Cutting 2,3-naphthoquinodimethane into fragments: lower bounds in the Hubbard model

The molecule is C₁₂H₁₀, with the SMILES C=C1C=C2C=CC=CC2=CC1=C. Its 12 carbons, numbered in that order, have one π orbital each, and the 13 bonds are 1–2–…–12, 2–11 and 4–9. The Hamiltonian is H = −t Σ hᵢⱼ + U Σ nᵢ↑nᵢ↓, where hᵢⱼ = Σσ (c†ᵢσ cⱼσ + h.c.) hops along a bond. Here t = 1 and U = 6, so energies are in units of t.

We bound E₀, the lowest energy of this finite lattice model with 12 π electrons, using interacting pieces of at most six atoms.

Bounds are rounded outwards (lower ones down, upper ones up, after a tiny safety margin that can shift even round values). Gaps and percentages come from the printed numbers.

From above, the best determinant found, which breaks spin symmetry with |n↑ − n↓| up to 0.95, gives −4.174 and a Lanczos vector of spin 0 over 853,776 determinants gives E₀ ≤ −5.301, with a hopping energy of −9.75. For a lower bound, put xᵢ = nᵢ − 1 and qᵢ = xᵢ²/2. Since Σxᵢ = 0, the on-site terms equal 6Σqᵢ. If H is cut into pieces, E₀ is at least the sum of their lowest eigenvalues, each taken over all electron numbers N and spins S (Anderson's bound).

Start with the stars (an atom and its neighbours). A piece that lies inside a larger one is dropped. Each term is shared equally among those of the 10 pieces that contain it. Like pieces share a row.

piece | how many | N, S | energy ≥
−h₁₂ − (1/2)(h₂₃ + h₂,₁₁) + 6q₁ + 2(q₂ + q₃ + q₁₁) | 2 | 4, 1 | −1.112
−(1/2)(h₂₃ + h₃₄) + 2(q₂ + q₃) + (3/2)q₄ | 4 | 3, 1/2 | −0.650
−(1/2)(h₃₄ + h₄₅ + h₄₉) + 2(q₃ + q₅) + (3/2)(q₄ + q₉) | 2 | 4, 1 | −0.909
−(1/2)(h₅₆ + h₆₇) + 2(q₅ + q₆ + q₇) | 2 | 3, 1/2 | −0.619

So E₀ ≥ −2×1.112 − 4×0.650 − 2×0.909 − 2×0.619 = −7.880. The pieces' ground states disagree: ⟨h₂₃⟩ is 0.68 in {1, 2, 3, 11} but 1.00 in {2, 3, 4} (the symmetry-averaged trial state has 0.66), and ⟨q₂⟩ is 0.034 in {2, 10, 11, 12} but 0.112 in {1, 2, 3, 11} (the trial state has 0.076). Moving a little of a term to the piece where it contributes the higher energy raises the sum.

The next table tunes the shares, then adds a free-electron piece that spans the whole graph (its minimum is −Σ|one-electron levels|), and then lets overlapping pieces trade terms Sᵢ·Sⱼ, xᵢxⱼ and longer hops that cancel in the sum. A linking piece is a bond that those rings miss, with its neighbours if that makes at most six.

pieces | how many | atoms in each | equal | tuned | free piece | trades | gap/hopping energy | seconds
bonds | 13 | 2 | −13.78 | −13.63 | −11.62 | −11.62 | 65% | 1.0
stars | 10 | 3–4 | −7.88 | −6.43 | −6.43 | −6.38 | 11% | 2.3
connected triples | 18 | 3 | −8.80 | −7.69 | −7.69 | −7.62 | 24% | 2.9
hexagons with linking pieces | 4 | 4–6 | −7.26 | −6.40 | −6.40 | −6.35 | 11% | 8.6
connected sets of four | 27 | 4 | −8.53 | −6.26 | −6.26 | −6.04 | 7.6% | 16
bonds with all their neighbours | 11 | 4–6 | −7.47 | −5.96 | −5.96 | −5.83 | 5.4% | 23

For the bonds with all their neighbours, the three steps remove 70%, 0% and 6% of the equal shares' gap. The connected sets of four end above the hexagons with linking pieces, although the latter have up to six atoms.

Here is a whole certificate on the bonds with all their neighbours, with the shares from the column “tuned” rounded. Three pieces are left with no terms. Copies are images under the symmetry (1↔12, 2↔11, 3↔10, 4↔9, 5↔8, 6↔7). A piece's slack is its mean in the symmetry-averaged trial state less its bound.

piece | copies | N, S | energy ≥ | slack
−(h₁₂ + h₂₃) − 0.5h₂,₁₁ − 0.35h₃₄ + 6q₁ + 5.85q₂ + 4.85q₃ − 0.05q₄ + 0.15q₁₁ | 2 | 5, 1/2 | −1.259 | 0.097
−0.6h₃₄ − 0.95h₄₅ − 0.45(h₄₉ + h₅₆) + 1.1q₃ + 5.65q₄ + 5.5q₅ + 0.5q₆ − 0.1q₉ | 2 | 5, 1/2 | −1.105 | 0.160
−0.05(h₃₄ + h₄₅ + h₈₉ + h₉,₁₀) − 0.1h₄₉ + 0.05(q₃ + q₁₀) + 0.5(q₄ + q₉) | 1 | 6, 0 | −0.157 | 0.030
0.05q₆ | 2 | 1, 1/2 | −0.001 | 0.004
−0.55(h₅₆ + h₇₈) − h₆₇ + 0.5(q₅ + q₈) + 5.45(q₆ + q₇) | 1 | 4, 0 | −1.090 | 0.125

So E₀ ≥ −2×1.259 − 2×1.105 − 0.157 − 2×0.001 − 1.090 = −5.977. The slacks of all copies add up to 0.677, which is this certificate's gap up to rounding, and 47% of that lies in the piece on {3, 4, 5, 6, 9} and its image. The best entry in the table of all the cuts gives −5.83 ≤ E₀ ≤ −5.301.